O(5) quantum rotors on the four-dimensional hypercubic lattice

Each site of the infinite four-dimensional hypercubic lattice has a unit vector n with 5 components, whose squared angular momentum L² has levels l(l + 3). A site has 8 neighbours.
H = ½ Σ L_i² − 2 Σ_⟨ij⟩ n_i·n_j.
Bound the ground-state energy per site, e.

Bounds are rounded outwards (lower ones down, upper ones up). Gaps come from the printed bounds.

Write the coupling as −8n·γn, where the matrix γ has 1/8 on bonds. Then −1 ≤ γ ≤ 1, and dropping L² gives e ≥ −8. Next give each bond the share |γ_ij| of its ends' kinetic energy. Its ground state is rotation invariant, and there it is |γ_ij| times the pendulum L² − 16 cos θ, with cos θ = n_i·n_j, which is tridiagonal on the zonal harmonics C_l, since cos θ C_l = ((l + 3)C_(l+1) + l C_(l−1))/(2l + 3). Its off-diagonal entries are negative, so putting any positive numbers in place of the C_l bounds it by the least ratio of a row's value to its C_l. Successive ratios C_l/C_(l−1) = 0.448, 0.314, 0.229, 0.174, 0.165, 1, 1, … give at least −7.176. The shares add up to ½ per site, so e ≥ −3.588.

Completing a square gives L_i² ≥ div F_i − F_i² for any tangent field F_i. For a matrix B = b(γ), let F_i be the part of (Bn)_i tangent to the sphere, and s = n_i·(Bn)_i. Then L_i² ≥ 4(B_ii − s) + s² − (Bn)_i², and s² − 4s ≥ −4. What is left of H is a quadratic form in unit vectors, which its extreme eigenvalue bounds, so
e ≥ 2 tr b − 2 − ½ max(b² + 16γ),
with the trace taken per site and the maximum over −1 ≤ γ ≤ 1. Closed walks give tr γ² = 8/8² = 1/8, tr γ⁴ = 168/8⁴ and tr γ⁶ = 5120/8⁶, while tr γ = tr γ³ = tr γ⁵ = 0.
b = 3.49 − 2.29γ has tr b = 3.49 and b² + 16γ = 12.1801 + 0.0158γ + 5.2441γ² ≤ 17.44, so e ≥ −3.740.
b = 4 − 2.24γ − 1.4γ² has tr b = 3.825 and b² + 16γ = 16 − 1.92γ − 6.1824γ² + 6.272γ³ + 1.96γ⁴ ≤ 16.132, so e ≥ −2.416.
b = 4.01 − 1.99γ − 1.05γ² − 0.71γ³ has tr b = 3.87875 and b² + 16γ = 16.0801 + 0.0402γ − 4.4609γ² − 1.5152γ³ + 3.9283γ⁴ + 1.491γ⁵ + 0.5041γ⁶ ≤ 16.081, so e ≥ −2.283.
The spherical model's b = √(16 − 16γ) has tr b ≥ 3.9277 by Gauss quadrature, so e ≥ −2.145, which is the spin-wave energy less 2, but for rounding and the error of that quadrature.

From above, independent rotors with |ψ|² = exp(κ cos θ) have ⟨cos θ⟩ = m(κ) = I_(5/2)(κ)/I_(3/2)(κ) and energy ½κm − 8m². At κ = 6.1, m = 0.70426 and e ≤ −1.819. The bound from a Jastrow state, |ψ|² = exp(−0.31 × potential energy), is only −0.446.

The table collects the lower bounds, by the degree of b. Gaps to −1.819 are relative to the best trial state's |e|, 1.819.
method | e ≥ | gap | seconds
single bonds | −3.588 | 97% | –
degree 1 | −3.740 | 106% | 0.003
degree 2 | −2.416 | 33% | 0.004
degree 3 | −2.283 | 26% | 0.01
degree 5 | −2.171 | 19% | 0.01
degree 8 | −2.149 | 18% | 0.06
square root | −2.145 | 18% | 0.05
So −2.145 ≤ e ≤ −1.819. Second-order perturbation theory gives −(4 × 4)/20 ≈ −0.800, above a trial state. Spin waves give −8 + 2 × 3.928 ≈ −0.14, above a trial state.
The structure factor S(k) averages to n² = 1 over the zone. For k ≠ 0, reflection positivity caps each component's susceptibility at 1/ε, with ε = 16(1 − γ(k)), and its double commutator with H is 4/5. So S(k) ≤ ½√(20/ε), whose average is at most ½√20 × 0.268. The rest, at least 0.40, must sit at k = 0, which proves long-range order.

With the coupling scaled, and the better lower bound's gap relative to the size of the upper bound:
factor | e ≥ (bonds) | e ≥ (square root) | e ≤ | state | gap
1/8 | −0.0976 | −0.0158 | −0.0121 | Jastrow | 31%
1/4 | −0.3663 | −0.0651 | −0.0454 | Jastrow | 43%
1/2 | −1.233 | −0.446 | −0.224 | product | 99%
2 | −9.26 | −6.90 | −6.47 | product | 6.6%
4 | −21.95 | −18.29 | −17.77 | product | 2.9%
16 | −106.68 | −98.58 | −97.75 | product | 0.85%